A donor in a parabolic dot

The confinement has ω_x = 0.5, ω_y = 0.5 and ω_z = 2. In effective atomic units and without spin, H = ½p² + 0.125x² + 0.125y² + 2z² − 1/r. Enclose E, the lowest level with L_z = m = 2 and even parity under z → −z, in the 3D continuum.

Bounds, including intermediate ones, are rounded outwards (lower ones down, upper ones up). Gaps and percentages come from the printed numbers.

Expanded, H = H₀ − 1/r with H₀ = ½p² + 0.125ρ² + 2z², where ρ² = x² + y². Its transverse frequency is 0.5. Its spectrum in the sector starts at E₀ = 3·0.5 + 0.5·2 = 2.5.

Dropping the harmonic terms leaves the Coulomb level n = 3, so E ≥ −1/18. The tangent 0.125ρ² ≥ 0.927 − 1.71875/ρ² turns |m| = 2 into 0.75 and n into 1.75, so dropping the well in z, E ≥ 0.7637. Giving 0.095p² to the attraction puts its level n = 3 at −(1/18)/0.19. Then H₀ − 0.095p² starts at 2.5·√0.81 ≥ 2.2500. Together, E ≥ 1.9576. From above, the trial function r² e^(−λr) with nℓ = 3d has ⟨H⟩ = 0.5λ² − (1/3)λ + 5.5/λ², and λ = 1.9 gives E ≤ 2.6953.

To prove E ≥ ε, show that H − ε has no negative eigenvalue. For a share t of the kinetic energy, write H − ε = [t(p² + λ²)/2 − 1/r] + W. The bracket is diagonal in the Sturmians, which are Coulomb functions with the common exponent λ and ⟨1/r⟩ = 1. Its entries are tλn − 1, with n = radial nodes + ℓ + 1, so only the first few are negative. If W ≥ 0, then W ≥ WP(PWP)⁻¹PW for any projector P (Aronszajn), and with P on a few Sturmians that leaves a finite matrix. For one function φ, with w = ⟨s, Wφ⟩ on each Sturmian s, the determinant changes sign, so that one negative eigenvalue is lifted, if ⟨φ, Wφ⟩ + Σw²/(tλn − 1) < 0. Sturmians left out of a table have w = 0.

Take t = 0.135, λ = 2.2 and ε = 1.998. Then H₀ − 0.0675p² starts at 2.5·√0.865 ≥ 2.3251. That is at least ε + tλ²/2 = 2.3247, so W ≥ 0. For the single Sturmian φ with nℓ = 3d,
  Wφ = [5.709/r − 4.418 + 0.125ρ² + 2z²]φ.
The table has each operator's element between s and φ at λ = 1. By scaling, w is their sum with the weights −4.418/2.2 ≈ −2.0082, 0.125/2.2³ ≈ 0.011739 and 2/2.2³ ≈ 0.18783, plus 5.709 for s = φ.
s (nℓ) | overlap | ρ² | z² | w | tλn − 1 | w²/(tλn − 1)
3d | 3 | 36 | 6 | 1.234 | −0.109 | −13.97
4d | −√6/2 | −18√6 | −3√6 | 0.5617 | 0.188 | 1.678
5d | 0 | 36√21/7 | 6√21/7 | 1.014 | 0.485 | 2.120
5g | 0 | −30√7/7 | 30√7/7 | 1.997 | 0.485 | 8.223
6d | 0 | −9√14/7 | −3√14/14 | −0.2071 | 0.782 | 0.05485
6g | 0 | 3√70/7 | −3√70/7 | −0.6314 | 0.782 | 0.5098
The last column and ⟨φ, Wφ⟩ = 1.234 add up to −0.15 < 0. That lifts the bracket's only negative entry, so E ≥ 1.998.

Now P takes all Sturmians with n ≤ N. The upper bound is Rayleigh–Ritz's in the same shells, with its own λ, and both are checked in interval arithmetic.
N | functions | λ | t | lower | upper | gap/binding | seconds, given λ
3 | 1 | 2.3 | 0.127 | 1.999 | 2.70 | 1.5 | 0.01
4 | 2 | 1.9 | 0.158 | 2.008 | 2.57 | 1.2 | 0.01
5 | 4 | 2.5 | 0.1092 | 2.017 | 2.18 | 0.34 | 0.01
7 | 9 | 3 | 0.0825 | 2.0234 | 2.059 | 0.075 | 0.01
9 | 16 | 3 | 0.08214 | 2.02543 | 2.0316 | 0.013 | 0.02
12 | 30 | 3 | 0.08206 | 2.025906 | 2.02673 | 0.0017 | 0.02
16 | 56 | 4 | 0.05116 | 2.025930 | 2.025979 | 1.0e-4 | 0.04
22 | 110 | 4 | 0.05115 | 2.0259557 | 2.02595760 | 4.0e-6 | 0.06
30 | 210 | 5 | 0.034 | 2.02595754391 | 2.02595754460 | 1.5e-9 | 0.06
The binding energy obeys 0.47404245540 ≤ E₀ − E ≤ 0.47404245609, and relative gaps use its lower end. The earlier lower bounds fall short of the best upper one by 439% (free atom), 266% (tangent), 14% (shared kinetic energy) and 5.9% (one-function projection). For a host like GaN (mass 0.22, permittivity 9.5) the energy unit is 66.3 meV, so this level lies about 31.4 meV below E₀.

Keeping only the lowest angular momenta, at N = 16 and the same λ, with t searched afresh:
max ℓ | its weight in ψ at N = 30 (uncertified) | lower | upper
2 | 0.8541 | 1.978 | 2.52
4 | 0.1234 | 2.018 | 2.14
6 | 0.0192 | 2.0249 | 2.049
8 | 0.0028 | 2.02581 | 2.0302
10 | 4.0e-4 | 2.025930 | 2.02667

The best Ritz function's moments (uncertified), with the first trial's in brackets, are ⟨1/r⟩ ≈ 0.495 (0.633), ⟨ρ²⟩ ≈ 5.16 (3.32) and ⟨z²⟩ ≈ 0.246 (0.554).

Other levels, bounded the same way:
sector | level | lower | upper | level − E ≥ | ≤
m = 0, even in z | 1 | 0.27820 | 0.27824 | −1.74776 | −1.74771
m = 0, odd in z | 1 | 2.67696 | 2.67697 | 0.65100 | 0.65102
m = 1, even in z | 1 | 1.36222 | 1.36223 | −0.66374 | −0.66372

Varying a factor on the confining frequencies:
factor | E₀ | binding at least | at most
0.3 | 0.75 | 0.26949 | 0.26950
0.7 | 1.75 | 0.40003 | 0.40004
1 | 2.5 | 0.47404 | 0.47405
1.4 | 3.5 | 0.55713 | 0.55715